A band-filling lower bound for the Hubbard model on the two-leg ladder at n = 7/8

Spin-½ electrons move on an infinite one-dimensional lattice with sites A and B in each cell. Each cell's bonds, with the far end's cell offset in brackets, are of two types:
  α (legs): A–A(1), B–B(1), with t = 1
  β (rungs): A–B, with t = 0.7
Each site has three bonds.

  H = −Σ_bonds t T_ij + Σ_sites U d_i,

with T_ij = Σ_σ (c†_iσ c_jσ + h.c.), n_i = n_i↑ + n_i↓ and d_i = n_i↑ n_i↓. Here U = 6. There are n = 7/8 electrons per site, or 7/4 per cell, and e is the ground-state energy per site. How well does Pauli's principle for the Hubbard operators bound e?

Bounds are rounded outwards (lower ones down, upper ones up). Gaps and percentages come from the printed numbers.

All sites are equivalent, so a ground state averaged over lattice symmetries and spin rotations has ⟨n_iσ⟩ = 7/16. Split c_σ into ξ_σ = c_σ(1 − n_−σ) and η_σ = c_σ n_−σ. Their mean anticommutators are 9/16 and 7/16, with no cross term. On a site Σ_σ η†η = 2d and ξ†η = 0, so for any μ and λ, H − μN is a quadratic form in (ξ, η). Each level ε of the hopping matrix gives it the block [[ε − μ, ε − λ], [ε − λ, ε − μ + 3]]. Since 0 ≤ A†A ≤ {A, A†} for any sum A of these operators, the matching block of occupations lies between 0 and diag(9/16, 7/16). Its least energy f is the sum of the negative eigenvalues of that diagonal matrix times the form's block. They solve E² − τE + D = 0, with τ the product's trace and D its determinant. With both spins,
  e ≥ 0.875μ + 2 avg f(ε),
where avg is the mean over the levels.

At wave number k the levels solve ε² + (4 cos k)ε + 1.51 + 2 cos 2k = 0. Let w sum the products of t over the walks of j steps from A to each site. By j:
    1: 1 on A(−1), A(1); 0.7 on B. Σw² = 2.49.
    2: 2.49 on A; 1.4 on B(−1), B(1); 1 on A(−2), A(2). Σw² = 12.1201.
    3: 4.543 on B; 4.47 on A(−1), A(1); 2.1 on B(−2), B(2); 1 on A(−3), A(3). Σw² = 71.420649.
    4: 12.1201 on A; 9.772 on B(−1), B(1); 6.94 on A(−2), A(2); 2.8 on B(−3), B(3); 1 on A(−4), A(4). Σw² ≈ 451.89.
The moment M_j = avg ε^j is (−1)^j w at the start, and M_2j = Σw². So M_2 = 2.49, M_4 = 12.1201, M_6 = 71.420649 and M_8 ≈ 451.89, and odd ones vanish. Numbers marked ≈ are rounded from exact fractions, which the later steps use.

A site's |t| add up to 2.7, so x = ε/2.7 lies in [−1, 1], and any polynomial p(x) ≤ f there gives a bound. It suffices that p ≤ 0, p ≤ τ and p² − τp + D ≥ 0, which exact root isolation confirms. The mean of x^j is M_j/2.7^j, shown rounded where it is long.
  μ = 0.6, λ = −0.4: τ = ε + 0.7125, D = (63/256)ε − 0.39375, p = −0.882x² + 1.206x − 0.413, and 0.525 + 2(−0.413 − 0.882 × 83/243) gives e ≥ −0.9036.
  μ = 0.5, λ = −0.4: τ = ε + 0.8125, D = (189/640)ε − 8883/25600, p = 0.328x⁴ + 0.026x³ − 1.201x² + 1.159x − 0.313, and 0.4375 + 2(−0.313 − 1.201 × 83/243 + 0.328 × 0.22806) gives e ≥ −0.8594.
For the last, with each entry rounded from its exact value:
ε | τ | D | roots | f | p
−2.7 | −1.888 | −1.144 | −2.370, 0.483 | −2.370 | −2.371
−2.025 | −1.213 | −0.945 | −1.752, 0.539 | −1.752 | −1.765
−1.35 | −0.538 | −0.746 | −1.173, 0.636 | −1.173 | −1.176
−0.675 | 0.138 | −0.546 | −0.674, 0.811 | −0.674 | −0.677
0 | 0.813 | −0.347 | −0.309, 1.122 | −0.309 | −0.313
0.675 | 1.488 | −0.148 | −0.093, 1.581 | −0.093 | −0.097
1.35 | 2.163 | 0.052 | 0.024, 2.138 | 0 | −0.010
2.025 | 2.838 | 0.251 | 0.091, 2.746 | 0 | −0.005
2.7 | 3.513 | 0.450 | 0.133, 3.379 | 0 | −0.001

Upper bounds come from trial states. Uncorrelated sites, filled at random so as to minimize just the on-site terms, have energy 0. A Hartree–Fock state in a quadrupled cell (local spins up to 0.43, a net spin of 0.06 per site, densities that differ by up to 0.45 on equivalent sites) gives e ≤ −0.4954. Matrix-product states of bond dimension 16, 40 and 100 give e ≤ −0.5994, −0.6378 and −0.6515. A gap is the distance from a lower bound to −0.6515, relative to the energy 0.6515 gained over the uncorrelated sites.

Higher degrees use longer walks:
highest degree allowed | μ | λ | lower bound | gap | seconds
2 | 0.6 | −0.4 | −0.9036 | 39% | 0.2
4 | 0.5 | −0.4 | −0.8594 | 32% | 0.2
6 | 0.5 | −0.4 | −0.8585 | 32% | 0.2
8 | 0.56 | −0.48 | −0.8487 | 30% | 0.3
12 | 0.51 | −0.47 | −0.8468 | 30% | 0.4
16 | 0.51 | −0.47 | −0.8461 | 30% | 0.5
24 | 0.5 | −0.47 | −0.8456 | 30% | 0.8

Bounding the two parts of H separately gives −1.3350 for the free band (at degree 24) and 0 for the on-site term, a gap of 105%. The table's last row closes 72% of that. With λ = μ, so that no multiple of ξ†η = 0 is added to H − μ Σ c†c, degree 24 gives −1.0578 in place of −0.8456.

Anderson's bound instead spreads one cell of H − μN over equivalent terms of an operator h on the sites A0 B0 A1 B1 A2 B2, numbered from 1, and takes its lowest level over all particle numbers. Sites are named by position, so B1 is site B of cell 1. The best weights, at μ = 1.38, round to
  h = −2(T_13 + T_24 + T_35 + T_46)/4 − 0.26(T_12 + T_56)/2 − 0.44 T_34 + 5.26(d_1 + d_2 + d_5 + d_6)/4 + 6.74(d_3 + d_4)/2 − 1.22(n_1 + n_2 + n_5 + n_6)/4 − 1.54(n_3 + n_4)/2.
With 0, 1, 2, … electrons the lowest levels are about 0.00, −1.63, −2.87, −3.44, −3.89, −4.055, −4.056, −3.25, −2.28, −0.98, 0.49, 3.21, 6.48. The proved minimum gives e ≥ [−4.0556 + 1.38 × 1.75]/2 = −0.8203. A separate certificate, not shown, has less rounded coefficients, and its own minimum over all particle numbers gives −0.8202.
Below, U varies, and new upper bounds are from mean-field states.
U | separate parts | degree 24 | cluster | upper bound
1.5 | −1.3350 | −1.1195 | −1.2648 | −1.0420
3 | −1.3350 | −0.9911 | −1.0699 | −0.7594
6 | −1.3350 | −0.8456 | −0.8202 | −0.6515
12 | −1.3350 | −0.7195 | −0.6030 | −0.3487
24 | −1.3350 | −0.6348 | −0.4643 | −0.3125
The cluster beats the degree-24 bound at U = 6, 12 and 24.

Result: −0.8202 ≤ e ≤ −0.6515, a gap of 26%. The lower bound comes from the separate certificate for the cluster. The best mean-field energy found, −0.4954, is too high by 0.1561 to 0.3248.